Weighted clusters for the SU(5) Heisenberg model on the J₁–J₂ diamond lattice, J = (1, 0.6)

SU(5) spins, each with five colours, sit on the infinite J₁–J₂ diamond lattice. Its 3D cell has two sites (A1, A2), and A2(1,0,0) is A2 shifted by (1,0,0) cells. Each cell's 16 bonds form two symmetry classes:
class 1, J₁ = 1: A1–A2, A1–A2(1,0,0), A1–A2(0,1,0), A1–A2(0,0,−1) (first neighbours, making a connected net)
class 2, J₂ = 0.6: A1–A1(1,0,0), A1–A1(0,1,0), A1–A1(0,0,1), A1–A1(1,−1,0), A1–A1(1,0,1), A1–A1(0,1,1), A2–A2(1,0,0), A2–A2(0,1,0), A2–A2(0,0,1), A2–A2(1,−1,0), A2–A2(1,0,1), A2–A2(0,1,1) (second neighbours, making separate nets)
H = Σ J Pᵢⱼ counts each bond once. Pᵢⱼ swaps two sites' colours. Bound the ground-state energy per site, e.

Bounds are rounded outwards (lower ones down, upper ones up), and a tiny safety margin can shift even round values. Unless stated otherwise, gaps and percentages come from the printed numbers.

Let p₁, p₂ be the means of ⟨P⟩ over each class. Then e = 2p₁ + 3.6 p₂. The contents of Young diagrams with at most five rows show p₁ ≥ −1 on a bond and 4p₁ + 12p₂ ≥ −4 on a 16-arm star. Multiplying by 0.8 and 0.3 and summing gives e ≥ −2.0000.

Any state bounds e from above. These repeat a unit along the given cell vectors, perhaps with commuting or disjoint gates on top, so that interval arithmetic can evaluate them on the infinite lattice.
optimized unit | repeated by | e ≤
ten unentangled spins | (1,0,2) (1,−1,−1) (0,2,1) | 10⁻⁶
two 5-site clusters | (1,0,2) (1,−1,−1) (0,2,1) | −0.7039
two 5-site clusters joined by four 2-site gates | (1,0,2) (1,−1,−1) (0,2,1) | −0.7039

For Anderson's cluster bound, spread one cell's total couplings, 4 for p₁ and 7.2 for p₂, over the matching terms in a cluster, to make an operator W. Averaged over its symmetry copies, ⟨W⟩ = 2e in the ground state, so e ≥ λ/2 for its lowest eigenvalue λ. The weights can be tuned, and other terms added with weights that cancel over equivalent places, since neither changes that average. These are four of 28 clusters tried with tuned weights, each the best trade-off of bound and simplicity in its size range, except III, picked as a weaker contrast:
I, a square: A1, A2, A2(1,−1,0), A1(1,−1,0)
II, a triangle with four of its 30 neighbours: A1, A2, A1(0,0,1), A1(−1,0,0), A1(0,−1,0), A1(1,0,1), A1(0,1,1)
III, a class-2 triangle with three of its 31 neighbours and one further site: A1, A1(1,0,0), A1(0,0,−1), A2(0,1,0), A2(1,1,0), A2(0,1,−1), A2(0,2,0)
IV, a triangle with six of its 30 neighbours: A1, A2, A1(0,0,1), A1(−1,0,0), A1(0,−1,0), A1(1,0,1), A1(0,1,1), A2(0,0,1), A2(0,0,−1)

The table has certified lower bounds on e, with the number of free weights in brackets. The gap is from a row's best bound to the best trial state's energy, relative to 1.8239, that state's depth below the infinite-temperature energy 1.12.
cluster | sites | bonds by class | equal weights | tuned weights | added pair terms | added three-site terms | gap | seconds
I | 4 | 2+2 | −5.6001 | none free | none free | none free | 268% | <0.1
II | 7 | 4+11 | −4.2355 | −3.4843 (5) | none free | −3.4707 (9) | 152% | 0.4
III | 7 | 3+9 | −4.0494 | −4.0090 (2) | none free | −4.0090 (4) | 181% | 0.3
IV | 9 | 6+13 | −3.5796 | −3.0480 (7) | −2.9485 (9) | not run | 123% | 1
On IV, tuned weights close 18% of the gap from −3.5796 and added pair terms 3.5%.

Number the sites of IV from 1 to 9. Each row's terms share its weight evenly.
for | terms | equal weight | mean in a ground state of that W | tuned weight
p₁ | 1–2, 2–3 | 4/3 | −0.468 | 1.518
p₁ | 1–9, 3–8 | 4/3 | −0.793 | 2.405
p₁ | 2–4, 2–5 | 4/3 | −0.968 | 0.077
p₂ | 1–3 | 36/65 | −0.092 | 1.538
p₂ | 1–4, 1–5, 3–4, 3–5 | 144/65 | −0.602 | 2.569
p₂ | 1–6, 1–7, 3–6, 3–7 | 144/65 | −0.509 | 2.892
p₂ | 2–8, 2–9 | 72/65 | −0.512 | 0.159
p₂ | 4–5 | 36/65 | −1.000 | 0.034
p₂ | 6–7 | 36/65 | −1.000 | 0.008
Equal weights let p₂ be −1.000 on 6–7 but −0.092 on the equivalent 1–3. Tuning gives these two terms the weights 0.0080 and 1.5, and both means become −0.533 in a mixture of the tuned W's lowest states. For the Young diagrams [3,3,1,1,1], [2,2,2,2,1], [3,2,2,1,1], [4,2,1,1,1], [5,1,1,1,1], W's lowest levels are −6.0966, −6.0959, −6.0958, −6.0897, −6.0549, and no other sector goes below the least of them. With these rounded weights, interval Cholesky factorization proves W ≥ −6.0966, so e ≥ −3.0483. The table's −3.0480 comes from a separate certificate, with the weights tuned to seven decimals.

That optimum still tells apart operators that the lattice makes equivalent. Added terms equalize the sets (a) and (b) in turn.
set | added terms | mean just before its turn | weight
(a) | P on 1–8, 3–9 | 0.566 | 0.517
(a) | P on 6–8, 6–9, 7–8, 7–9 | −0.422 | −0.517
(b) | P on 2–6, 2–7 | 0.213 | 0.217
(b) | P on 4–8, 4–9, 5–8, 5–9 | 0.037 | −0.217
The nine earlier weights are now 1.275, 2.347, 0.378, 0.588, 2.829, 3.172, 0.476, 0.053, 0.082. With this rounding, W ≥ −5.8974, so e ≥ −2.9487, a gain of 0.0996. With unrounded weights, the two steps bring 88% and 12% of the gain. The table's −2.9485 comes from a separate certificate, with the weights tuned to seven decimals.

No cluster here improves on the −2.0000 worked out above. So −2.0000 ≤ e ≤ −0.7039, which is 0.7039 to 2.0000 below the unentangled state's 0.
uncertified mean | optimum of cluster IV | best trial state | difference × coefficient in e
p₁ | −0.5691 | −0.2800 | 0.5782
p₂ | −0.5028 | −0.0400 | 1.6661
The last column adds up to 2.2443, which differs from cluster IV's gap of 2.2446 owing to rounding.

Retuning cluster II, without added terms, at other values of J₂ gives these bounds, beside its uncertified means:
J₂ | e ≥ | p₁ | p₂
0 | −1.6306 | −0.82 | −0.51
0.2 | −2.2476 | −0.81 | −0.51
0.4 | −2.8658 | −0.81 | −0.52
0.8 | −4.1031 | −0.81 | −0.52
1 | −4.7221 | −0.81 | −0.52
1.4 | −6.0846 | −0.27 | −0.66
Used as a trial state at another J₂, the original ground state has energy e + (6p₂)(J₂ − 0.6), which can't be below that row's bound. Since e ≤ −0.7039, J₂ = 0 gives p₂ ≤ (−1.6306 + 0.7039)/(−3.6) ≤ 0.258.